TM gap above band 4 of a centred rectangular photonic crystal of round rods, with plane group c2mm

Light in the plane of an infinite crystal obeys −∇²E = (2πν)² εE, for the field perpendicular to the plane, where ν is 1 over the vacuum wavelength. The cell is spanned by perpendicular vectors of lengths 1 and 0.8, with the extra translation (1/2, 1/2). With centres in fractional coordinates, ε = 6 in discs of radius 0.05 centred at (0, 1/4) and (0, 3/4); ε = 6 in discs of radius 0.1 centred at (0.15, 1/2) and (0.35, 0); and ε = 1 elsewhere. Bound max ν₄(k) and min ν₅(k) over the Brillouin zone.

Bounds, including that on |k|, are rounded outwards (lower ones down, upper ones up). So are the percentages that bound gap/midgap, which come from the printed bounds on ν.

Wave vectors are listed in the reciprocal basis, so exp(2πi G·r) is periodic for integers G = (h, j) with h + j even, and |G|² = h² + 1.5625j². The discs fill f = 4×π×0.05²/0.8 ≈ 0.03927 and 4×π×0.1²/0.8 ≈ 0.1571 of the cell. So ε has mean 1.982 and Fourier coefficients 5 × Σ f F S, where F = 2J₁(x)/x at x = 2π|G| × radius, and S is the mean of exp(−2πi G·r) over the centres. These are the first few, with each entry calculated from unrounded values:

G | G² | x | F | S | coefficient
(1, 1) | 2.5625 | 0.50, 1.01 | 0.969, 0.879 | 0, −0.588 | −0.406
(2, 0) | 4 | 0.63, 1.26 | 0.951, 0.815 | 1, −0.309 | −0.011
(0, 2) | 6.25 | 0.79, 1.57 | 0.925, 0.722 | −1, 1 | 0.385
(2, 2) | 10.25 | 1.01, 2.01 | 0.879, 0.573 | −1, −0.309 | −0.312
(3, 1) | 10.5625 | 1.02, 2.04 | 0.875, 0.562 | 0, 0.951 | 0.420
(1, 3) | 15.0625 | 1.22, 2.44 | 0.825, 0.420 | 0, −0.588 | −0.194
(4, 0) | 16 | 1.26, 2.51 | 0.815, 0.393 | 1, −0.809 | −0.090

Write [g] for a function's matrix in the kept plane waves. Ritz's method, with [ε], gives upper bounds. By Cauchy–Schwarz, multiplication by a positive g is at least the operator that is [1/g]⁻¹ on those waves and 0 on the rest. Apply that to g = c − ε, with a constant c > 6. The omitted waves then decouple and see ε = c. So replacing [ε] by c − [1/g]⁻¹ gives lower bounds, so long as each omitted wave has |k + G|² ≥ cν².

Symmetry and time reversal leave 1/4 of the zone, a quadrilateral with corners Γ = (0, 0), (1, 0), (1, 9/50) and (0, 41/50). There |k| ≤ 1.025, so c = (least omitted |G| − 1.025)²/1.58², rounded down, serves up to ν = 1.58. Where a coarse search puts the edges:

waves | next G² | c | ν₄ at about (0, 0.410) | ν₅ at (1/4, 1/4) | time
17 | 15.0625 | 3.26 | ≤ 1.281, no lower bound | ≤ 1.342, no lower bound | 4 ms
41 | 36 | 9.91 | [1.155, 1.243] | [1.220, 1.297] | 10 ms
131 | 104 | 33.7 | [1.2215, 1.2288] | [1.2763, 1.2842] | 34 ms
349 | 281 | 99.2 | [1.2265, 1.2281] | [1.2815, 1.2829] | 0.3 s

With 349 waves, the symmetry points and corners have:

k | vacuum ν² | ν₄ | ν₅
Γ | 0, 41/16 (×4) | [1.112, 1.113] | [1.300, 1.303]
(1/2, 1/2) | 0.64 (×2), 2.64 (×2), 3.77 (×2) | [1.197, 1.199] | [1.302, 1.304]
(1, 0) | 1 (×2), 25/16 (×2), 89/16 (×4) | [0.947, 0.949] | [1.487, 1.489]
(1, 9/50) | 1.05 (×3), 2.18, 5.05 (×2) | [1.052, 1.054] | [1.459, 1.461]

The quadratic form is convex in k. So on a triangle, the top Ritz value in the centre's four lowest states is greatest at a corner, and bounds ν₄ from above. Five triangles give ν₄ ≤ 1.2763:

corners | its ν there
Γ, (1/2, 1/2), (0, 41/100) | 1.2256, 1.2465, 1.2583
Γ, (1, 0), (1/2, 9/100) | 1.2657, 0.9771, 1.0822
Γ, (1, 9/50), (1/2, 1/2) | 1.2737, 1.0879, 1.2763
(0, 41/100), (1/2, 1/2), (0, 41/50) | 1.2551, 1.2495, 1.1149
(1/2, 9/100), (1, 0), (1, 9/50) | 1.1018, 0.9523, 1.0572

For ν₅, take the lower-bound form, replace it by its tangent in k at the centre, and add a large penalty, of rank four, on its own four lowest states there. The least eigenvalue is then at most ν₅², and concave in k, so it's least at a corner. Five triangles give ν₅ ≥ 1.1430, as the worst cell keeps the better bound that the same test gave on a larger cell, from which it was cut:

corners | its ν there | bound kept from a larger cell
Γ, (1/2, 1/2), (0, 41/100) | 1.1963, 1.2342, 1.3362 | –
Γ, (1, 0), (1/2, 9/100) | 1.1587, 1.4002, 1.3168 | –
Γ, (1, 9/50), (1/2, 1/2) | 1.1295, 1.3633, 1.2479 | 1.1430 on Γ, (1, 9/50), (0, 41/50)
(0, 41/100), (1/2, 1/2), (0, 41/50) | 1.3394, 1.2303, 1.4287 | –
(1/2, 9/100), (1, 0), (1, 9/50) | 1.2836, 1.4790, 1.4512 | –

Now bisect the worst cell repeatedly, each half keeping its parent's bound if that is better.

triangles | max ν₄ ≤ | min ν₅ ≥ | gap/midgap ≥ | time
2 + 2 | 1.3907 | 1.0719 | not proved | 0.2 s
5 + 5 | 1.2763 | 1.1430 | not proved | 0.5 s
20 + 20 | 1.2418 | 1.2627 | 1.6% | 2.2 s
80 + 80 | 1.2318 | 1.2778 | 3.6% | 8.8 s
80 + 240 | 1.2318 | 1.2780 | 3.6% | 26 s

So 1.2318 < ν < 1.2780 has no TM mode. Conversely ν₄ ≥ 1.2299 at about (0.023, 0.344) and ν₅ ≤ 1.2795 at (19/64, 11/50), which encloses both edges and limits the ratio to 4.0%. Before rounding, the cutoff's uncertainty in those two levels makes up 89% of the enclosures' combined width. Those two Ritz states hold 78% and 58% of their electric energy where ε = 6.

TE modes fill this gap: band 4 runs from below 1.113 at (1, 0) to above 1.326 at (1/2, 1/2).

With 143 waves and other sizes:

radius | max ν₄ | min ν₅
0.035, 0.085 | [1.374, 1.392] | [1.391, 1.404]
0.045, 0.095 | [1.268, 1.281] | [1.311, 1.325]
0.055, 0.105 | [1.178, 1.189] | [1.228, 1.239]
0.065, 0.115 | [1.105, 1.115] | [1.146, 1.158]